Anisotropic Rabi model: lowest level of a sector

A doublet (σz = ±1, σ₊ = σ₋† = |↑⟩⟨↓|) couples to an untruncated oscillator a. In units of a's quantum,
H = a†a + 2.5σz + 0.8(aσ₊ + a†σ₋) + 1.5(a†σ₊ + aσ₋).
Enclose the lowest energy E among the states that H connects to |0,↓⟩ (no quanta).

Bounds are rounded outwards (lower ones down, upper ones up). Gaps, misses and percentage errors come from the printed numbers.

aσ₊ annihilates |0,↓⟩, and a†σ₊ and a†σ₋ alternately generate |0,↓⟩, |1,↑⟩, |2,↓⟩, |3,↑⟩, |4,↓⟩, …. In this chain d(n) = ⟨n|H|n⟩ and β(n) = ⟨n−1|H|n⟩², counting sites from 0.
|2j,↓⟩: d(2j) = 2j − 2.5, β(2j) = 0.64(2j).
|2j+1,↑⟩: d(2j+1) = (2j+1) + 2.5 = 2j + 3.5, β(2j+1) = 2.25(2j+1).
Thus d = −2.5, 3.5, −0.5, 5.5, 1.5, 7.5, 3.5, 9.5, … and β = 0, 2.25, 1.28, 6.75, 2.56, 11.25, 3.84, 15.75, ….

For any weight q > 0, a link can lower the energy by at most qψ(n)² + (β/q)ψ(n−1)², by a completed square. So H ≥ diag R, with R(n) = d(n) − q(n) − β(n+1)/q(n+1) and q(0) = 0. The weights q(2j) = 2j and q(2j+1) = 2j+1 give
R(2j) = 2j − 2.5 − 2j − 2.25 = −4.75,
R(2j+1) = 2j + 3.5 − (2j+1) − 0.64 = 1.86.
So R = −4.75, 1.86, −4.75, 1.86, −4.75, … and E ≥ R(0) = −4.75.

Now keep sites 0 to 5 exact. For the tail, q(2j) = 0.4(2j) and q(2j+1) = 0.9(2j+1) give
R(2j) = 2j − 2.5 − 0.4(2j) − 2.5 = 1.2j − 5,
R(2j+1) = 2j + 3.5 − 0.9(2j+1) − 1.6 = 0.2j + 1.
Beyond site 5, R(n) ≥ R(6) = −1.4 ≥ x = −2.906, so there the pivots of H − x, eliminated inwards by p(n) = d(n) − x − β(n+1)/p(n+1), are at least q(n). From q(6) = 2.4, rounding down:
p(5): 10.406 − 3.84/2.4 → 8.806
p(4): 4.406 − 11.25/8.806 → 3.128
p(3): 8.406 − 2.56/3.128 → 7.587
p(2): 2.406 − 6.75/7.587 → 1.516
p(1): 6.406 − 1.28/1.516 → 5.561
p(0): 0.406 − 2.25/5.561 → 0.001
All are positive, so E ≥ −2.906. The state ψ = (100, −27, 20, −7, 3, −1) has Σψ² = 11188 and Σdψ² = −25000 + 2551.5 − 200 + 269.5 + 13.5 + 7.5 = −22358, and the links subtract 2(2700√2.25 + 540√1.28 + 140√6.75 + 21√2.56 + 3√11.25) ≥ 10136, so ⟨H⟩ ≤ (−22358 − 10136)/11188 ≤ −2.904.

The coupling lowers the level by S = d(0) − E ≈ 0.405. Each row is a separate certificate, whose pivots keep more digits than the worked ones.
last site kept | lower (pivots) | upper (chain cut there) | gap/S | time
1 | −3.80 (tail) | −2.85 | 2.3 | 3 ms
2 | −3.32 | −2.88 | 1.1 | 4 ms
4 | −2.9073 | −2.9037 | 0.0089 | 3 ms
5 | −2.90470 | −2.90449 | 5.2e-4 | 4 ms
7 | −2.9045773 | −2.9045737 | 8.9e-6 | 4 ms
9 | −2.904575251 | −2.904575209 | 1.0e-7 | 4 ms
(tail): set by the least R further out.

The bound −4.75 misses by 456% of S, of which 25% is ⟨R⟩ − R(0) and 75% the dropped squares. Uncertified, ⟨a†a⟩ ≈ 0.155 and ⟨σz⟩ ≈ −0.861.

Second-order perturbation theory about site 0 gives −2.5 − 2.25/6 ≈ −2.8750, which is too high by 7.3% of S. Fourth order adds (2.25/6²)(2.25/6 − 1.28/2) ≈ −0.0166, and the sum, −2.8916, is too high by 3.2% of S. Without the odd links (rotating-wave approximation) the lowest level is the unpaired |0,↓⟩, at −2.5, which is too high by 100% of S.

With the couplings scaled by λ, new round weights, and the miss and S taken from each row's upper bound:
λ | bound from the least R | E | its miss/S
0.25 | −2.6875 | [−2.5236, −2.5235] | 698%
0.5 | −3.0625 | [−2.5950, −2.5949] | 493%
1.5 | −8.13 | [−3.70, −3.69] | 373%
2 | −11.50 | [−5.67, −5.66] | 185%
3 | −22.75 | [−12.08, −12.07] | 112%